Barta's bound for the XXZ model on an 18-site fragment of the triangular lattice

For 18 spins 1/2, H = Σ (−SᵢˣSⱼˣ − SᵢʸSⱼʸ + SᵢᶻSⱼᶻ) over 29 bonds: 1–4, 2–5, 2–6, 3–4, 3–7, 3–8, 4–8, 5–6, 6–7, 6–9, 7–8, 7–9, 7–10, 8–10, 9–10, 9–12, 9–13, 10–13, 10–14, 11–12, 11–15, 12–13, 12–15, 13–14, 13–16, 14–16, 14–17, 16–17, 17–18. Bound the lowest energy E with total Sᶻ = 0, and the step from E to the lowest energy with Sᶻ = 1.

Bounds are rounded outwards (lower ones down, upper ones up) unless marked “about”. Errors and the step's range come from the printed bounds.

Every exchange element is −1/2, though the graph has odd loops, so E ≥ min Hψ/ψ for any ψ > 0 on the 48,620 configurations with 9 spins down. If a counts antiparallel bonds, ψ = 1 has Hψ/ψ = 7.25 − a. As a is at most 21 and averages 29×2×9×9/(18×17) = 261/17, −13.75 ≤ E ≤ −8.102.

Take ψ = tᵃ with t = 1.22. Exchanging an antiparallel bond's spins adds −½t^(the change in a) to the diagonal energy. The worst configuration at each a:
a | configurations | down spins of the worst | Hψ/ψ
21 | 168 | {2,3,4,6,10,11,12,13,17} | −3.25 − ½(6 + 5t⁻¹ + 5t⁻² + 4t⁻³ + t⁻⁴) ≥ −11.306
20 | 1108 | {2,3,4,6,10,11,12,14,17} | −2.75 − ½(2t + 6 + 6t⁻¹ + 5t⁻² + t⁻³) ≥ −11.385
19 | 3152 | {2,4,6,8,10,11,12,14,17} | −2.25 − ½(4t + 9 + 4t⁻¹ + 2t⁻²) ≥ −11.502
18 | 5372 | {1,2,7,8,10,11,12,14,17} | −1.75 − ½(2t² + 5t + 8 + 2t⁻¹ + t⁻²) ≥ −11.445
17 | 7128 | {1,3,6,7,9,11,12,14,17} | −1.25 − ½(t³ + 5t² + 2t + 6 + 3t⁻¹) ≥ −11.329
16 | 7704 | {1,2,7,8,10,11,14,15,17} | −0.75 − ½(2t⁴ + t³ + 3t² + 4t + 6) ≥ −11.546
15 | 7236 | {2,4,5,8,10,11,14,15,17} | −0.25 − ½(t⁴ + 2t³ + 6t² + 2t + 4) ≥ −10.859
14 | 5984 | {2,4,5,8,10,11,13,14,16} | 0.25 − ½(3t⁴ + 3t³ + 3t² + t + 4) ≥ −10.640
13 | 4504 | {1,2,4,6,9,11,12,13,16} | 0.75 − ½(3t⁴ + 3t³ + 3t² + t + 3) ≥ −9.640
12 | 2828 | {2…6,11,14,16,17} | 1.25 − ½(2t⁵ + t⁴ + 2t³ + 3t² + 2t + 2) ≥ −8.829
11 | 1656 | {1,2,4,5,6,9,12,13,16} | 1.75 − ½(t⁵ + 3t⁴ + 2t³ + 4t² + t) ≥ −8.328
10 | 1076 | {1,2,6,7,9,10,13,14,16} | 2.25 − ½(3t⁵ + t⁴ + 2t³ + 3t² + 1) ≥ −7.461
9 | 452 | {1,6,7,9,10,13,14,16,17} | 2.75 − ½(3t⁵ + t⁴ + t³ + 4t²) ≥ −6.297
8 | 160 | {3,4,7…13} | 3.25 − ½(3t⁵ + t⁴ + t³ + 2t² + 1) ≥ −4.809
7 | 76 | {3,7…13,15} | 3.75 − ½(3t⁵ + t⁴ + 2t³ + t²) ≥ −3.972
6 | 8 | {1,2,3,4,6…10} | 4.25 − ½(2t⁵ + 2t⁴ + t² + 1) ≥ −1.913
5 | 8 | {2…10} | 4.75 − ½(2t⁵ + 2t⁴ + t²) ≥ −0.913
So E ≥ −11.546. Raising t worsens the row a = 16, and lowering it a = 19. Numerically, those values of a hold 6.0% and 29% of the true state's weight.

For comparison, H is half the sum of the stars of 1, 2, 3, 4 and 5 bonds around every site, with the minima −(1 + 2)/4, −(2 + 2)/4, −(3 + 2)/4, −(4 + 2)/4 and −(5 + 2)/4, so E ≥ ½(−2×0.75 − 4×1 − 4×1.25 − 4×1.5 − 4×1.75) = −11.75.

The eigenvector certifies −10.26729 ≤ E ≤ −10.26728. Barta's and Rayleigh's bounds, each optimized, with parameters counted after symmetry and errors relative to that upper end:
  tᵃ (1 parameter, 0.1 s): −11.503 (12%) and −9.877 (3.8%)
  a factor per bond (14 parameters, 0.4 s): −11.010 (7.2%) and −10.150 (1.1%)
  + pairs at distance 2 (31 parameters, 1 s): −10.670 (3.9%) and −10.244 (0.23%)
  + all pairs (56 parameters, 3 s): −10.511 (2.4%) and −10.2627 (0.045%)
Rayleigh's best t is about 1.409, and at its unrounded value Barta's bound is about −15.6.

With 8 spins down, such functions give [−10.392, −10.1092]. So by them alone the step lies between −10.392 + 10.2627 = −0.1293 and −10.1092 + 10.511 = 0.4018, which doesn't even show its sign. That sector's eigenvector certifies [−10.11524, −10.11523], and the two eigenvectors narrow the difference to [0.15204, 0.15206].